A quantum dot of 24 unit cubes in two layers

Layer 1:
· A B C ·
D E F G H
I J K L M

Layer 2:
· N O P ·
Q R S T ·
U V W X ·

Layers are stacked along z, with x to the right and y up the page. Bound the lowest eigenvalue λ of the continuum −∇² in the union of A to X, with ψ = 0 on its surface. Which shared faces matter most to the lower bound?

Bounds are rounded outwards (lower ones down, upper ones up). Gaps and losses come from the printed bounds.

Enlarging the dot lowers λ, so the enclosing 5×3×2 box gives λ ≥ π²(1/25 + 1/9 + 1/4) ≥ 3.958. The ball of the same volume 24, with a radius just under 1.7895, lies lower too (Faber–Krahn), so λ ≥ π²/1.7895² ≥ 3.082. Along a wall-to-wall chord of length ℓ, the kinetic energy is at least π²/ℓ² per unit probability. Summed over the axis-parallel chords through a point, 1/ℓ² is 1/25 + 1/9 + 1/4 = 361/900 in E, F, G, J, K and L; 1/16 + 1/9 + 1/4 = 61/144 in R, S, T, V, W and X; 1/9 + 1/9 + 1/4 = 17/36 in A, B, C, N, O and P; 1/25 + 1/4 + 1/4 = 27/50 in D and I; 1/16 + 1/4 + 1/4 = 9/16 in Q and U; 1/25 + 1/4 + 1 = 129/100 in H and M. So λ ≥ 361π²/900 ≥ 3.958.

A plane section, which costs at least its own lowest level (certified separately), can replace two of the chords. Each cube then pays for its section and for the chord normal to it.

normal | sections and their lower bounds | a cheapest cube | λ ≥
x | AEJNRV, BFKOSW, CGLPTX 3.56; DIQU 4.93; HM 12.33 | E: 3.56 + π²/25 | 3.95
y | DEFGHQRST, IJKLMUVWX 3.05; ABCNOP 3.56 | E: 3.05 + π²/9 | 4.14
z | ABCDEFGHIJKLM 1.77; NOPQRSTUVWX 1.94 | A: 1.77 + π²/4 | 4.23

The inscribed 3×3×2 box ABCEFGJKLNOPRSTVWX gives λ ≤ 17π²/36 ≤ 4.661. A better trial state mixes the normalized ground states of two boxes, each extended by zero: u₁ on ABCEFGJKLNOPRSTVWX (3×3×2, level 4.661) and u₂ on DEFGIJKLQRSTUVWX (4×2×2, level 5.552). Where they overlap, (∫uᵢuⱼ, ∫∇uᵢ·∇uⱼ) is (0.722, 3.02) for u₁u₂. These are rounded to the safe side, and ψ = 10u₁ + 3u₂ has ∫ψ² ≥ 152.32 and ∫|∇ψ|² ≤ 697.268, so λ ≤ 4.578.

Hersch's method gives each shared face its own number p, and adds p∫ψ² over that face to the energy on one side and −p∫ψ² on the other, which changes nothing in total. Each cube then separates into intervals with these Robin coefficients at their ends (∞ at walls), and λ is at least the lowest cube's level. The table gives each interval's two coefficients and its ground state, with rounded constants and coordinates measured within the cube, and adds up the exact levels, each rounded down.

cube | x ends: ground state | y | z | level ≥
A | (∞, −0.28): sin(1.37x) | (−1, ∞): (1−y) | (∞, −0.01): sin(1.56z) | 1.874 + 2.447 = 4.321
B | (0.28, 0.6): cos(0.894x − 0.30) | (−0.62, ∞): sin(1.03(1−y)) | (∞, 0): sin(πz/2) | 0.799 + 1.057 + 2.467 = 4.323
C | (−0.6, ∞): sin(1.05(1−x)) | (−0.78, ∞): sin(0.795(1−y)) | (∞, 0.06): sin(1.61z) | 1.108 + 0.631 + 2.585 = 4.324
D | (∞, −1.43): sinh(1.19x) | (0.44, ∞): sin(1.81(1−y)) | (∞, 0): sin(πz/2) | −1.407 + 3.273 + 2.467 = 4.333
E | (1.43, −0.25): sin(0.764x + 0.49) | (0.48, 1): cos(1.13y − 0.40) | (∞, 0): sin(πz/2) | 0.583 + 1.271 + 2.467 = 4.321
F | (0.25, 0.62): cos(0.886x − 0.28) | (0.56, 0.62): cos(1.04y − 0.50) | (∞, 0): sin(πz/2) | 0.784 + 1.071 + 2.467 = 4.322
G | (−0.62, 3.07): sin(0.546(1−x) + 0.18) | (0.58, 0.78): cos(1.10y − 0.48) | (∞, 0.18): sin(1.68z) | 0.298 + 1.212 + 2.814 = 4.324
H | (−3.07, ∞): sinh(3.06(1−x)) | (0.8, ∞): sin(1.96(1−y)) | (∞, ∞): sin(πz) | −9.342 + 3.836 + 9.869 = 4.363
I | (∞, −0.88): sin(0.593x) | (∞, −0.44): sin(1.23y) | (∞, 0): sin(πz/2) | 0.351 + 1.503 + 2.467 = 4.321
J | (0.88, −0.17): cos(0.671x − 0.92) | (∞, −0.48): sin(1.19y) | (∞, 0): sin(πz/2) | 0.450 + 1.407 + 2.467 = 4.324
K | (0.17, 0.59): cos(0.824x − 0.20) | (∞, −0.56): sin(1.10y) | (∞, −0.01): sin(1.56z) | 0.679 + 1.209 + 2.447 = 4.335
L | (−0.59, 2.51): sin(0.516(1−x) + 0.20) | (∞, −0.58): sin(1.08y) | (∞, 0.23): sin(1.70z) | 0.265 + 1.159 + 2.906 = 4.330
M | (−2.51, ∞): sinh(2.47(1−x)) | (∞, −0.8): sin(0.759y) | (∞, ∞): sin(πz) | −6.124 + 0.576 + 9.869 = 4.321
N | (∞, −0.29): sin(1.36x) | (−1, ∞): (1−y) | (0.01, ∞): sin(1.58(1−z)) | 1.851 + 2.487 = 4.338
O | (0.29, 0.63): cos(0.912x − 0.31) | (−0.63, ∞): sin(1.02(1−y)) | (0, ∞): cos(πz/2) | 0.832 + 1.031 + 2.467 = 4.330
P | (−0.63, ∞): sin(1.02(1−x)) | (−0.66, ∞): sin(0.976(1−y)) | (−0.06, ∞): sin(1.53(1−z)) | 1.031 + 0.953 + 2.345 = 4.329
Q | (∞, −1.43): sinh(1.19x) | (0.44, ∞): sin(1.81(1−y)) | (0, ∞): cos(πz/2) | −1.407 + 3.273 + 2.467 = 4.333
R | (1.43, −0.25): sin(0.764x + 0.49) | (0.48, 1): cos(1.13y − 0.40) | (0, ∞): cos(πz/2) | 0.583 + 1.271 + 2.467 = 4.321
S | (0.25, 0.6): cos(0.877x − 0.28) | (0.57, 0.63): cos(1.04y − 0.50) | (0, ∞): cos(πz/2) | 0.769 + 1.088 + 2.467 = 4.324
T | (−0.6, ∞): sin(1.05(1−x)) | (0.58, 0.66): cos(1.06y − 0.50) | (−0.18, ∞): sin(1.45(1−z)) | 1.108 + 1.120 + 2.093 = 4.321
U | (∞, −0.88): sin(0.593x) | (∞, −0.44): sin(1.23y) | (0, ∞): cos(πz/2) | 0.351 + 1.503 + 2.467 = 4.321
V | (0.88, −0.17): cos(0.671x − 0.92) | (∞, −0.48): sin(1.19y) | (0, ∞): cos(πz/2) | 0.450 + 1.407 + 2.467 = 4.324
W | (0.17, 0.57): cos(0.816x − 0.21) | (∞, −0.57): sin(1.09y) | (0.01, ∞): sin(1.58(1−z)) | 0.665 + 1.184 + 2.487 = 4.336
X | (−0.57, ∞): sin(1.09(1−x)) | (∞, −0.58): sin(1.08y) | (−0.23, ∞): sin(1.41(1−z)) | 1.184 + 1.159 + 1.985 = 4.328

Hence λ ≥ 4.321, set by A, E, I, M, R, T and U, which beats the planes' 4.23. Subdividing tightens this. Each row below uses the optimal p on its grid for the lower bound, and Rayleigh–Ritz with piecewise triquadratic functions for the upper one. Graded parts grow as 1:3:5 from both ends.

parts per side | numbers p | functions | lower | upper | gap/upper | time
1 | 44 | 99 | 4.326 | 4.422 | 2.2% | 20 ms
2 equal | 464 | 1127 | 4.352 | 4.394 | 0.96% | 0.1 s
4 equal | 4160 | 10575 | 4.370 | 4.389 | 0.43% | 1.9 s
4 graded | 4160 | 10575 | 4.373 | 4.388 | 0.34% | 2.0 s
6 graded | 14544 | 37559 | 4.3798 | 4.3867 | 0.16% | 26 s

The undivided cubes give 4.326 with optimal p. Here one face at a time is held at p = 0, a plain Neumann cut, and the others are re-optimized.

face | size of its best p | λ ≥ | loss
Q–R or D–E | 1.43 | 4.256 | 0.070
G–H | 3.08 | 4.261 | 0.065
A–E or N–R | 1.00 | 4.268 | 0.058
O–S | 0.63 | 4.280 | 0.046
B–F | 0.62 | 4.281 | 0.045
F–G | 0.62 | 4.284 | 0.042
S–W or F–K | 0.57 | 4.286 | 0.040
S–T | 0.59 | 4.287 | 0.039
C–G | 0.78 | 4.305 | 0.021
E–J or R–V | 0.48 | 4.305 | 0.021
L–M | 2.51 | 4.308 | 0.018
I–J | 0.88 | 4.312 | 0.014
U–V | 0.87 | 4.312 | 0.014
G–L | 0.58 | 4.312 | 0.014

No other face costs more than the last row. The largest p, 3.08 at G–H, isn't the most needed: its two cubes hold 5.0% of the best trial state, and those of Q–R hold 10%.